Four estimates tested against bounds for the three-state quantum Potts model on a triangle with a tail

The bonds ⟨ij⟩ are 1–2, 1–3, 2–3, 3–4. Each site has one of three colours. A bond with equal colours has energy J, and each change of one site's colour has amplitude −h. On which side of the lowest eigenvalue E₀ do the usual estimates from three moments of a state φ fall?
  (a) J = 3; h = 1; φ is built from a configuration of lowest energy
  (b) J = −1; h = 1; φ is spread over all configurations

Bounds are rounded outwards (lower ones down, upper ones up), while estimates and Ritz values are rounded to the nearest. Percentages come from the rounded numbers as printed.

(a) No off-diagonal element is positive, so by Perron–Frobenius some ground state is nonnegative and has every symmetry. Up to the site permutation (1 2), and renaming the colours, the amplitudes (with their weights) are ψ₁ on AAAA (3), ψ₂ on AAAB (6), ψ₃ on AABA (6), ψ₄ on AABB (6), ψ₅ on AABC (6), ψ₆ on ABAA (12), ψ₇ on ABAB (12), ψ₈ on ABAC (12), ψ₉ on ABCA (12), ψ₁₀ on ABCC (6). The weight w counts the configurations that share an amplitude. H is symmetric for the squared norm Σ wψ², and ⟨H⟩ = Σ wψ(Hψ)/Σ wψ². On the amplitudes, H acts as
  (Hψ)₁ = 12ψ₁ − 2ψ₂ − 2ψ₃ − 4ψ₆
  (Hψ)₂ = −ψ₁ + 8ψ₂ − ψ₄ − ψ₅ − 2ψ₇ − 2ψ₈
  (Hψ)₃ = −ψ₁ + 2ψ₃ − ψ₄ − ψ₅ − 2ψ₇ − 2ψ₉
  (Hψ)₄ = −ψ₂ − ψ₃ + 6ψ₄ − 2ψ₅ − 2ψ₆ − 2ψ₁₀
  (Hψ)₅ = −ψ₂ − ψ₃ − 2ψ₄ + 3ψ₅ − 2ψ₈ − 2ψ₉
  (Hψ)₆ = −ψ₁ − ψ₄ + 5ψ₆ − 2ψ₇ − ψ₈ − ψ₉ − ψ₁₀
  (Hψ)₇ = −ψ₂ − ψ₃ − 2ψ₆ + 3ψ₇ − 2ψ₈ − 2ψ₉
  (Hψ)₈ = −ψ₂ − ψ₅ − ψ₆ − 2ψ₇ + 2ψ₈ − ψ₉ − ψ₁₀
  (Hψ)₉ = −ψ₃ − ψ₅ − ψ₆ − 2ψ₇ − ψ₈ − ψ₉ − ψ₁₀
  (Hψ)₁₀ = −2ψ₄ − 2ψ₆ − 2ψ₈ − 2ψ₉ + 3ψ₁₀

φ = (0, 0, 0, 0, 0, 0, 0, 0, 1, 0) has Hφ = (0, 0, −2, 0, −2, −1, −2, −1, −1, −2) and H²φ = (8, 8, 4, 12, 0, 3, 2, 8, 13, 0). Its means of H, H² and H³ are −12/12, 156/12, −384/12, so its energy is η = −1, with variance σ² = 12 and third central moment κ = 5. In the span of φ and Hφ, the Ritz values are η + y ± √(y² + σ²) with y = κ/(2σ²), here −19/24 ± √(25/576 + 12) ≈ −4.262, 2.679, and φ's squared overlap with the lower state is p = [1 + y/√(y² + σ²)]/2 ≈ 0.530.

For any positive ψ, the lowest level is a weighted average of the entry-by-entry ratios Hψ/ψ, as the overlap of ψ with that nonnegative ground state shows. So the least ratio is a lower bound (Barta), while ⟨H⟩ is an upper bound. ψ = (12, 17, 37, 23, 36, 24, 36, 35, 59, 35) gives Hψ = (−60, −77, −187, −106, −180, −116, −182, −173, −298, −177), with ratios of about −5, −4.53, −5.05, −4.61, −5, −4.83, −5.06, −4.94, −5.05, −5.06. The least gives E₀ ≥ −177/35 ≥ −5.0572, and ⟨H⟩ = (−2160 − 7854 − 41514 − 14628 − 38880 − 33408 − 78624 − 72660 − 210984 − 37170)/(432 + 1734 + 8214 + 3174 + 7776 + 6912 + 15552 + 14700 + 41772 + 7350) ≤ −4.9981.

Hence −5.0572 ≤ E₀ ≤ −4.9981, a gap of 1.2% of the trial energy's depth below the best unsymmetrized configuration (at 0). Numerically (uncertified) E₀ ≈ −4.9996, so the lower bound has 97% of the slack.

Set against that enclosure, the estimates from φ (with the Ritz values and p unrounded) are
  Weinstein, η − σ: −4.464, above E₀
  Temple, η − σ²/(β − η) with the upper Ritz value for β: −4.262, above E₀
  Davidson, which multiplies the lower Ritz value's gain on η by 2 − p: −5.795, below E₀
  connected moments, η − σ⁴/κ: −29.800, below E₀
Temple's formula has returned the lower Ritz value, an upper bound: it needs a β that is at most the second level. Weinstein's interval η ± σ always holds some level, but here not the lowest.

(b) Now
  (Hψ)₁ = −4ψ₁ − 2ψ₂ − 2ψ₃ − 4ψ₆
  (Hψ)₂ = −ψ₁ − 4ψ₂ − ψ₄ − ψ₅ − 2ψ₇ − 2ψ₈
  (Hψ)₃ = −ψ₁ − 2ψ₃ − ψ₄ − ψ₅ − 2ψ₇ − 2ψ₉
  (Hψ)₄ = −ψ₂ − ψ₃ − 2ψ₄ − 2ψ₅ − 2ψ₆ − 2ψ₁₀
  (Hψ)₅ = −ψ₂ − ψ₃ − 2ψ₄ − ψ₅ − 2ψ₈ − 2ψ₉
  (Hψ)₆ = −ψ₁ − ψ₄ − 3ψ₆ − 2ψ₇ − ψ₈ − ψ₉ − ψ₁₀
  (Hψ)₇ = −ψ₂ − ψ₃ − 2ψ₆ − ψ₇ − 2ψ₈ − 2ψ₉
  (Hψ)₈ = −ψ₂ − ψ₅ − ψ₆ − 2ψ₇ − 2ψ₈ − ψ₉ − ψ₁₀
  (Hψ)₉ = −ψ₃ − ψ₅ − ψ₆ − 2ψ₇ − ψ₈ − ψ₉ − ψ₁₀
  (Hψ)₁₀ = −2ψ₄ − 2ψ₆ − 2ψ₈ − 2ψ₉ − ψ₁₀

φ = (1, 1, 1, 1, 1, 1, 1, 1, 1, 1) has Hφ = (−12, −11, −9, −10, −9, −10, −9, −9, −8, −9) and H²φ = (128, 111, 83, 96, 83, 96, 83, 83, 72, 83). Its means of H, H² and H³ are −756/81, 7128/81, −67500/81, so η = −28/3, with σ² = 8/9 and κ = 124/27. The Ritz values are −27/4 ± √(961/144 + 8/9) ≈ −9.500, −4.000, and p ≈ 0.970.

ψ = (56, 46, 33, 38, 32, 38, 32, 32, 27, 32) gives Hψ = (−534, −438, −310, −359, −305, −363, −305, −303, −258, −302), with ratios of about −9.54, −9.52, −9.39, −9.45, −9.53, −9.55, −9.53, −9.47, −9.56, −9.44. The least gives E₀ ≥ −86/9 ≥ −9.5556, and ⟨H⟩ = (−89712 − 120888 − 61380 − 81852 − 58560 − 165528 − 117120 − 116352 − 83592 − 57984)/(9408 + 12696 + 6534 + 8664 + 6144 + 17328 + 12288 + 12288 + 8748 + 6144) ≤ −9.5066.

Hence −9.5556 ≤ E₀ ≤ −9.5066, a gap of 0.89% of the trial energy's depth below the best unsymmetrized configuration (at −4). Numerically E₀ ≈ −9.5070, so the lower bound has over 99% of the slack.

Set against that enclosure, the estimates from φ (with the Ritz values and p unrounded) are
  Weinstein: −10.276, below E₀
  Temple: −9.500, above E₀
  Davidson: −9.505, above E₀
  connected moments: −9.505, above E₀